Bound states of a waveguide link with two leads

· · A B C D E ·
· · · F G H I J
· · K L M · · ↓
N O P Q R · · ·
↓ · · · · · · ·

A to R are unit squares. Each arrow continues its row or column to infinity. With hard walls, bound the eigenvalues λₙ of −∇² below the continuum.

Bounds are rounded outwards (lower ones down, upper ones up). Gaps and binding energies come from the printed numbers.

The leads are 1 wide, so the continuum's edge is π² = 9.869604. Hersch's method gives each shared border its own number p, and adds p∫ψ² over that border to the energy on one side and −p∫ψ² on the other, which changes nothing in total. Each piece then separates into intervals with these Robin coefficients at their ends (∞ at walls), and λ₁ is at least the lowest piece's level. The table gives each interval's two coefficients and its ground state, with rounded constants and coordinates measured within the piece, and adds up the exact levels, each rounded down.

piece | x ends: ground state | y ends: ground state | level ≥
A | (∞, −2.82): sinh(2.80x) | (∞, ∞): sin(πy) | −7.84 + 9.86 = 2.02
B | (2.82, −0.48): sin(0.738x + 0.26) | (−0.46, ∞): sin(1.21(1−y)) | 0.54 + 1.45 = 1.99
C | (0.48, 0.38): cos(0.894x − 0.49) | (−0.56, ∞): sin(1.10(1−y)) | 0.79 + 1.20 = 1.99
D | (−0.38, 1.06): sin(0.475(1−x) + 0.42) | (−0.32, ∞): sin(1.34(1−y)) | 0.22 + 1.78 = 2.00
E | (−1.06, ∞): sinh(0.427(1−x)) | (−0.14, ∞): sin(1.48(1−y)) | −0.19 + 2.17 = 1.98
F | (∞, −0.18): sin(1.45x) | (−0.38, 0.46): sinh(0.304(1−y) + 0.79) | 2.09 − 0.10 = 1.99
G | (0.18, 1.03): cos(0.987x − 0.18) | (0.56, 0.56): cos(1.01y − 0.51) | 0.97 + 1.02 = 1.99
H | (−1.03, 0.99): cosh(1.04(1−x) + 1.9) | (∞, 0.32): sin(1.75y) | −1.08 + 3.06 = 1.98
I | (−0.99, 2.05): sinh(0.851(1−x) + 0.44) | (∞, 0.14): sin(1.66y) | −0.73 + 2.73 = 2.00
J | (−2.05, ∞): sinh(1.97(1−x)) | (2.8, ∞): sin(2.43(1−y)) | −3.89 + 5.89 = 2.00
K | (∞, −1.33): sinh(1.03x) | (0.33, ∞): sin(1.76(1−y)) | −1.06 + 3.08 = 2.02
L | (1.33, 0.13): cos(1.03x − 0.91) | (0.65, 0.38): cos(0.967y − 0.59) | 1.07 + 0.93 = 2.00
M | (−0.13, ∞): sin(1.48(1−x)) | (0.77, −0.56): sinh(0.455y + 0.68) | 2.20 − 0.21 = 1.99
N | (∞, −2.05): sinh(1.97x) | (2.8, ∞): sin(2.43(1−y)) | −3.89 + 5.89 = 2.00
O | (2.05, −2.8): cosh(2.80x + 0.93) | (∞, ∞): sin(πy) | −7.86 + 9.86 = 2.00
P | (2.8, −0.63): sin(0.484x + 0.17) | (∞, −0.33): sin(1.33y) | 0.23 + 1.76 = 1.99
Q | (0.63, 0.5): cos(1.01x − 0.56) | (∞, −0.65): sin(0.990y) | 1.02 + 0.97 = 1.99
R | (−0.5, ∞): sin(1.17(1−x)) | (∞, −0.77): sin(0.812y) | 1.35 + 0.65 = 2.00

The leads at J and N, with p = −2.8, have π² − 2.8² ≥ 2.02. So λ₁ ≥ 1.98.

Cutting off a lead 1.5 widths down with a Robin wall of coefficient κ leaves a tail that costs at least its threshold minus κ². So λₙ is at least the smaller of that and the cut region's n-th level, which finite elements bound by Lehmann–Goerisch. The same functions, with tails that decay at the rate κ, give upper bounds. Binding is the edge minus the upper bound.

n | κ | lower | upper | binding/edge | gap/binding
1 | 2.771 | 2.18925 | 2.18928 | 77.8% | 0.00039%
2 | 2.589 | 3.16141 | 3.16143 | 68.0% | 0.00030%
3 | 2.344 | 4.37329 | 4.37331 | 55.7% | 0.00036%
4 | 1.98 | 5.94678 | 5.94683 | 39.7% | 0.0013%
5 | 1.699 | 6.97981 | 6.97999 | 29.3% | 0.0062%
6 | 1.514 | 7.57548 | 7.57555 | 23.2% | 0.0031%
7 | 0.9311 | 9.00218 | 9.00233 | 8.79% | 0.017%
8 | 0.8044 | 9.22211 | 9.22230 | 6.56% | 0.029%
9 | 0.2593 | 9.80207 | 9.80230 | 0.68% | 0.34%

Neumann cuts at the arrows' tails leave level 10 at or above 10.88, so exactly nine levels lie below the edge. The maps give the trial probabilities in percent (uncertified), with the sign of ψ, or ± where both signs matter.

n = 1, with under 1% in the leads:
 ·  · <1  4  9  4 <1  ·
 ·  ·  · 13 23  5  1 <1
 ·  ·  2 18 12  ·  ·  ·
<1 <1  1  6  2  ·  ·  ·

n = 2, with under 1% in the leads:
  ·   ·  <1  −2  −9 −12  −3   ·
  ·   ·   ·  ±1  −8 −12  −3  <1
  ·   ·  +5 +18  +5   ·   ·   ·
 <1  <1  +5 +13  +4   ·   ·   ·

n = 3, with under 1% in the leads:
  ·   ·  <1  −7  −4 +14 +11   ·
  ·   ·   · −11  −8 +13 +14  +1
  ·   ·  +3  ±3  ±1   ·   ·   ·
 <1  <1  +4  +5  +1   ·   ·   ·

n = 4, with under 1% in the leads:
  ·   ·  <1  +5  +7  ±1  −1   ·
  ·   ·   ·  ±2  ±4  ±1  −2  <1
  ·   · +14  ±9 −19   ·   ·   ·
 <1  +1 +22  ±7  −5   ·   ·   ·

n = 5, with 1% in the leads:
  ·   ·  +1  +7  −9  ±7  +9   ·
  ·   ·   · +15  ±8  ±6 +18  +4
  ·   ·  +1  ±4  ±2   ·   ·   ·
 <1  <1  <1  −3  −5   ·   ·   ·

n = 6, with under 1% in the leads:
  ·   ·  +2 +21  +7  <1  +1   ·
  ·   ·   ·  ±6 −11  −2  +1  <1
  ·   ·  −4  ±7  ±7   ·   ·   ·
 <1  −1  −3 +11 +16   ·   ·   ·

n = 7, with 14% in the leads:
  ·   ·  <1  −1  <1  −6  ±1   ·
  ·   ·   ·  −2  +7  ±1  +8 +15
  ·   ·  ±1  −9  +2   ·   ·   ·
+13 +10  +7  ±1  +2   ·   ·   ·

n = 8, with 28% in the leads:
  ·   ·  <1  +1  −1  +3  +1   ·
  ·   ·   ·  +1  −2  ±1  −5 −14
  ·   ·  <1  ±1  <1   ·   ·   ·
+28 +12  ±1  −1  <1   ·   ·   ·

n = 9, with 35% in the leads:
  ·   ·  <1  −1  +5  +4  −1   ·
  ·   ·   ·  ±1  −5  ±1  ±2  +8
  ·   ·  ±2 +13  −3   ·   ·   ·
 +4  ±2 −10  ±1  −2   ·   ·   ·